Cutting a 16-site piece of the square lattice into fragments: lower bounds in the Hubbard model

The sites, with one orbital each, lie on a square grid:

 1   2               3   4
 5   6   7   8   9  10
        11  12  13  14
                15  16

The 20 nearest-neighbour bonds are 1–2, 3–4, 5–6–7–8–9–10, 11–12–13–14, 15–16, 1–5, 2–6, 3–10, 7–11, 8–12, 9–13, 10–14, 13–15 and 14–16. The Hamiltonian is H = −t Σ hᵢⱼ + Σ εᵢnᵢ + U Σ nᵢ↑nᵢ↓, where hᵢⱼ = Σσ (c†ᵢσ cⱼσ + h.c.) hops along a bond. Here t = 1 and U = 12, so energies are in units of t. The site energy εᵢ is −3 on site 11, and 0 elsewhere.

We bound E₀, the lowest energy of this finite lattice model with 16 electrons, using interacting pieces of at most six sites.

Bounds are rounded outwards (lower ones down, upper ones up). Gaps and percentages come from the printed numbers.

From above, the best determinant found, which breaks spin symmetry with |n↑ − n↓| up to 0.99, gives −6.292 and a matrix-product state of bond dimension 200 gives E₀ ≤ −7.251, with a hopping energy of −8.10. For a lower bound, put xᵢ = nᵢ − 1 and qᵢ = xᵢ²/2. Since Σxᵢ = 0, the on-site terms equal 12Σqᵢ − 3x₁₁ − 3, and any multiple μΣxᵢ can be subtracted. If H is cut into pieces, E₀ is at least the sum of their lowest eigenvalues, each taken over all electron numbers N and spins S (Anderson's bound).

Start with the bonds. Each term is shared equally among those of the 20 pieces that contain it. Here μ = −1.2, which leaves a constant of −3. Like pieces share a row.

piece | how many | N, S | energy ≥
−h₁₂ + 6(q₁ + q₂) + 0.6(x₁ + x₂) | 3 | 2, 0 | −0.606
−h₂₆ + 6q₂ + 4q₆ + 0.6x₂ + 0.4x₆ | 4 | 2, 0 | −0.703
−h₃₄ + 6q₃ + 12q₄ + 0.6x₃ + 1.2x₄ | 1 | 2, 0 | −0.427
−h₆₇ + 4(q₆ + q₇) + 0.4(x₆ + x₇) | 6 | 2, 0 | −0.829
−h₇,₁₁ + 4q₇ + 6q₁₁ + 0.4x₇ − 0.9x₁₁ | 2 | 2, 0 | −0.736
−h₉,₁₃ + 4q₉ + 3q₁₃ + 0.4x₉ + 0.3x₁₃ | 3 | 2, 0 | −0.908
−h₁₃,₁₅ + 3q₁₃ + 6q₁₅ + 0.3x₁₃ + 0.6x₁₅ | 1 | 2, 0 | −0.763

So E₀ ≥ −3 − 3×0.606 − 4×0.703 − 0.427 − 6×0.829 − 2×0.736 − 3×0.908 − 0.763 = −17.990. The pieces' ground states disagree: ⟨q₃⟩ is 0.022 in {3, 4} but 0.055 in {3, 10} (the symmetry-averaged trial state has 0.018). Moving a little of a term to the piece where it contributes the higher energy raises the sum.

The next table tunes the shares, then adds a free-electron piece that spans the whole graph (its minimum is −Σ|one-electron levels|), and then lets overlapping pieces trade terms Sᵢ·Sⱼ, xᵢxⱼ and longer hops that cancel in the sum. Each entry has its own tuned μ. A piece that lies inside a larger one is dropped. A linking piece is a bond that those rings miss, with its neighbours if that makes at most six.

pieces | how many | sites in each | equal | tuned | free piece | trades | gap/hopping energy | seconds
bonds | 20 | 2 | −17.979 | −17.526 | −16.224 | −16.224 | 111% | 2.4
stars (a site and its neighbours) | 15 | 3–5 | −10.695 | −8.444 | −8.444 | −8.353 | 14% | 6.4
connected triples | 34 | 3 | −12.096 | −10.219 | −10.219 | −10.156 | 36% | 11
squares with linking pieces | 7 | 4–6 | −9.752 | −8.793 | −8.793 | −8.691 | 18% | 8.0
connected sets of four | 56 | 4 | −11.597 | −8.342 | −8.342 | −8.090 | 10% | 170
fused squares (joined in pairs where they share a bond) with linking pieces | 6 | 4–6 | −8.852 | −7.794 | −7.794 | −7.698 | 5.5% | 24

For the fused squares with linking pieces, the three steps remove 66%, 0% and 6% of the equal shares' gap. The stars end above the squares with linking pieces, although the latter have up to six sites.

Here is a whole certificate on the fused squares with linking pieces, with the shares from the column “tuned” rounded. Here μ = −0.15, which leaves a constant of −3. A piece's slack is its mean in the trial state less its bound.

piece | copies | N, S | energy ≥ | slack
−(h₁₂ + h₁₅) − 0.49(h₂₆ + h₅₆) + 12q₁ + 11.24(q₂ + q₅) − 0.3q₆ + 0.15x₁ + 0.21(x₂ + x₅) | 1 | 3, 1/2 | −0.736 | 0.020
−0.51(h₂₆ + h₅₆) − h₆₇ − 0.42h₇₈ − 0.47h₇,₁₁ + 0.76(q₂ + q₅) + 12.3q₆ + 10.14q₇ + 0.2q₈ + 1.17q₁₁ − 0.06(x₂ + x₅) + 0.15x₆ + 0.33x₇ − 0.11x₈ − 0.47x₁₁ | 1 | 7, 1/2 | −0.672 | 0.118
−(h₃₄ + h₃,₁₀) − 0.43h₉,₁₀ − 0.39h₁₀,₁₄ + 12(q₃ + q₄) + 0.54q₉ + 10.43q₁₀ + 0.11q₁₄ + 0.15(x₃ + x₄) − 0.02x₁₀ − 0.01x₁₄ | 1 | 5, 1/2 | −0.675 | 0.050
−0.58h₇₈ − 0.53h₇,₁₁ − 0.46h₈₉ − 0.93h₈,₁₂ − 0.06h₉,₁₃ − h₁₁,₁₂ − 0.71h₁₂,₁₃ + 1.86q₇ + 11.03q₈ + 0.02q₉ + 10.83q₁₁ + 11.68q₁₂ + 0.68q₁₃ − 0.18x₇ + 0.05x₈ − 0.08x₉ − 2.38x₁₁ − 0.04x₁₂ − 0.11x₁₃ | 1 | 6, 0 | −1.049 | 0.119
−0.54h₈₉ − 0.07h₈,₁₂ − 0.56h₉,₁₀ − 0.67h₉,₁₃ − 0.09h₁₀,₁₄ − 0.29h₁₂,₁₃ − 0.19h₁₃,₁₄ + 0.77q₈ + 11.49q₉ + 1.62q₁₀ + 0.32q₁₂ + 5.05q₁₃ + 0.37q₁₄ + 0.21x₈ + 0.23x₉ + 0.17x₁₀ + 0.19x₁₂ + 0.2x₁₃ + 0.16x₁₄ | 1 | 5, 1/2 | −0.566 | 0.138
−0.01h₉,₁₀ − 0.27h₉,₁₃ − 0.52h₁₀,₁₄ − 0.81h₁₃,₁₄ − (h₁₃,₁₅ + h₁₄,₁₆ + h₁₅,₁₆) − 0.05(q₉ + q₁₀) + 6.27q₁₃ + 11.52q₁₄ + 12(q₁₅ + q₁₆) + 0.06x₁₃ + 0.15(x₁₅ + x₁₆) | 1 | 6, 0 | −1.109 | 0.111

So E₀ ≥ −3 − 0.736 − 0.672 − 0.675 − 1.049 − 0.566 − 1.109 = −7.807. The slacks add up to 0.556, which is this certificate's gap, and 25% of that lies in the piece on {8, 9, 10, 12, 13, 14}. The best entry in the table of all the cuts gives −7.698 ≤ E₀ ≤ −7.251.